Ground state of 19 particles with the Riesz repulsion 1/r⁴ in a hard-walled ball

19 identical classical particles are confined to the ball ρ ≤ 1 in 3 dimensions. Each of the 171 pairs adds v = 1/r⁴, with r the straight-line distance. Enclose the lowest energy E₀ over all configurations.

Bounds are rounded outwards (lower ones down, upper ones up). Gaps come from the printed bounds, and shares of the gap are rounded so that they add up.

The tangent in r² at r = 1.45 gives v ≥ 0.67865 − 0.21519r² (rounded outwards). All points lie in a ball of squared radius 1, so Σ_pairs r² ≤ 361, and E₀ ≥ 38.3.

The best of 600 numerical descents (point group D4d), with its particles grouped by ρ, and with distances and energies from the unrounded positions:
particles | ρ | nearest r | Σv within
1 | 0 | 1 | 0
18 | 1 | 0.81 to 0.84 | 102.11
Pairs between rows add 18.00. The total, verified and rounded up, gives E₀ ≤ 120.2.

Let K(x, x′) = Σ_m K_m(ρ, ρ′) P_m(cos γ), with Legendre polynomials of the angle γ at the centre. If each K_m is a positive semidefinite form in a few functions of ρ, then Σ_ij K, with i = j included, is a sum of squares. Subtracting it and sharing the one-body terms among the pairs gives E₀ ≥ 171 min [v − 2K(x, x′) + W(x) + W(x′)] with W = −K(x, x)/18. With functions adapted to the trial configuration above, a semidefinite program picks K at sampled positions, and the minimum is then bounded rigorously on small cells that cover all positions. Its dual, the relaxed optimum, is a pair distribution that no configuration need have. The table gives its (uncertified) particle count and mean ρ in zones cut midway between the rows above, omitting zones with under 0.01 and merging neighbours whose means nearly coincide. Gaps are relative to 19a|v′(a)| = 177, with a = 0.810 the median nearest distance.
functions for m = 0, 1, … | relaxed optimum | lower bound | gap | seconds
3 1 1 | 19 at 1 | 60.5 | 34% | 5.9
4 2 2 1 1 | 19 at 1 | 103.5 | 9.4% | 6.3
4 3 2 2 1 1 1 | 0.77 at ≈0, 18.23 at 1 | 117.5 | 1.5% | 6.7
5 3 3 2 2 2 1 1 1 0 1 | 0.69 at ≈0, 18.31 at 1 | 117.7 | 1.4% | 6.6
5 4 3 3 3 2 2 1 1 1 1 1 1 | 0.7 at ≈0, 18.3 at 1 | 118.0 | 1.2% | 7.0

A harmonic costs nothing on a thin shell where its own sum vanishes. On the trial's largest row, the unrounded angles give Σ_ij P_m(cos γ) = 0, 0.02, 0, 0.24, 0.14, 1.05, 61.64, 40.92, 11.25, 9.84, 0.86, 11.01 for m = 1 to 12. Of the best kernel's gap of 2.2 (with shares from unrounded values), 35% is the trial's Σ_ij K, led by m = 10 (9%), m = 4 (9%), m = 9 (8%) and m = 6 (5%). Passing from sampled positions to whole cells loses 2%, and the rest is pairs above the minimum.

The number n of particles with ρ < 0.5 is 1 in the trial and 0.7 in the best kernel's relaxed optimum. Once n is fixed, pairs with two, one or no particles there can have separate minima. For n = 1 a new kernel gives 18 × 0.7827 + 153 × 0.6797 ≥ 118.0. One more kernel is made for n = 0 and one for n = 2 to 19 together (21 s in all), and each n takes the best bound from any kernel, the earlier ones included:
n | E, at least
0 | 118.2
1 | 118.0
2 | 129.7
3 | 142.2
4 to 19 | 154.6
Bounds above 120.2 rule out all but n = 0 and 1 for a ground state. In all, 118.0 ≤ E₀ ≤ 120.2, a gap of 1.2% against the tangent's 46%.